Temple and Schur bounds for Cu₅Fe as a Möbius ladder with 3 rungs

Sites 1, 3, 4, 5, 6 are Cu²⁺ (s = 1/2); site 2 is Fe³⁺ (s = 5/2). H = Σ J Sᵢ·Sⱼ over 9 bonds (model values, cm⁻¹):
J = 60 on 1–2, 1–4, 1–6, 2–3, 3–4, 4–5, 5–6
J = 50 on 3–6
J = 40 on 2–5
Bound E(S), the lowest energy of total spin S, and find the ground state's spin.

Bounds are rounded outwards (lower ones down, upper ones up), and the squared elements w and the terms of Schur's sum are rounded up. Errors and differences come from the printed numbers.

With S(…) summing spins, H is H₀ = 60 S(1,3,5)·S(2,4,6) plus V = −20 S₂·S₅ − 10 S₃·S₆. If S(1,5), S(1,3,5), S(2,6) and S(2,4,6) have spins a, b, c and d, H₀ has Kambe's levels ε = −30 b(b+1) − 30 d(d+1) + 30 S(S+1). Piece by piece,
  −20 S₂·S₅ ≥ −20×(5/2)×(1/2) = −25
  −10 S₃·S₆ ≥ −10×(1/2)×(1/2) = −2.5
So V ≥ −25 − 2.5 = −27.5.

By Weyl, a sector's nth level is at least its nth ε − 27.5; ρ is this bound for n = 2. Its first Kambe state has ⟨H⟩ = η ≥ E, where each bond of V adds J × projection factors × the dot product of the groups it joins. V's squared elements w to other states follow from 6j symbols, and only nonzero ones are listed. Temple gives E ≥ η − Σw/(ρ − η) if η < ρ. The Schur complement gives E ≥ L if L < ρ and Σ w/(ε − 27.5 − L) ≤ η − L.

S = 2, 10 multiplets: (a, b, c, d) = (1, 3/2, 3, 7/2) at ε = −405, (1, 3/2, 2, 5/2) at −195, (1, 3/2, 3, 5/2) at −195, (0, 1/2, 2, 5/2) at −105, …
  η = −405 − 20×(5/7)×(1/3)×(−27/4) − 10×(1/3)×(1/7)×(−27/4) = −5175/14, between −369.642858 and −369.642857, and ρ = −222.5.
  To (1, 3/2, 2, 5/2) at −195: w = (−20 + 10)²×10/189 < 5.29101
  To (1, 3/2, 3, 5/2) at −195: w = (−5×20 − 10)²×2/1323 < 18.2918
  To (0, 1/2, 2, 5/2) at −105: w = 20²×5/36 < 55.5556
  To (0, 1/2, 3, 5/2) at −105: w = 20²×25/252 < 39.6826
  To (1, 1/2, 2, 5/2) at −105: w = (−20 − 2×10)²×5/108 < 74.0741
  To (1, 1/2, 3, 5/2) at −105: w = (−5×20 + 2×10)²×1/756 < 8.46561
  Temple: E ≥ −369.642858 − 201.36072/147.142857 ≥ −371.012.
  Schur: L = −370.549 works, as 5.29101/148.049 + 18.2918/148.049 + 55.5556/238.049 + 39.6826/238.049 + 74.0741/238.049 + 8.46561/238.049 ≤ 0.035739 + 0.123553 + 0.233379 + 0.1667 + 0.311172 + 0.035563 = 0.906106 ≤ 0.906142.

S = 1, 5 multiplets: (a, b, c, d) = (1, 3/2, 2, 5/2) at ε = −315, (1, 3/2, 3, 5/2) at −315, (1, 3/2, 2, 3/2) at −165, (0, 1/2, 2, 3/2) at −75, …
  η = −315 − 20×(14/15)×(1/3)×(−21/4) − 10×(1/3)×(−2/15)×(−21/4) = −854/3, between −284.6667 and −284.6666. The lowest ε is degenerate, so Weyl's E ≥ −342.5 stands.

Diagonalization certifies −370.50428 ≤ E(2) ≤ −370.50427. Errors from that upper end, relative to η − E ≈ −369.642857 + 370.50427 = 0.861413, with Schur and Ritz keeping the lowest Kambe states exactly:
  Weyl: ≥ −432.5 (7197%)
  Temple: ≥ −371.012 (59%)
  1 state: ≥ −370.549 (5.2%), ≤ −369.642857 (100%)
  3 states: ≥ −370.570 (7.6%), ≤ −369.763 (86%)
  7 states: ≥ −370.50429 (<0.01%), ≤ −370.50401 (0.030%)
Schur's bound holds at every size, but need not rise with it.

For other spins Weyl gives E(0) ≥ −252.5 from (1, 3/2, 2, 3/2), E(3) ≥ −252.5 from (1, 3/2, 3, 7/2), E(4) ≥ −12.5 from (1, 3/2, 3, 7/2), and no less for the rest. So S = 2 is lowest, by between −342.5 + 370.50427 = 28.00427 and −284.6666 + 370.50428 = 85.83768 cm⁻¹.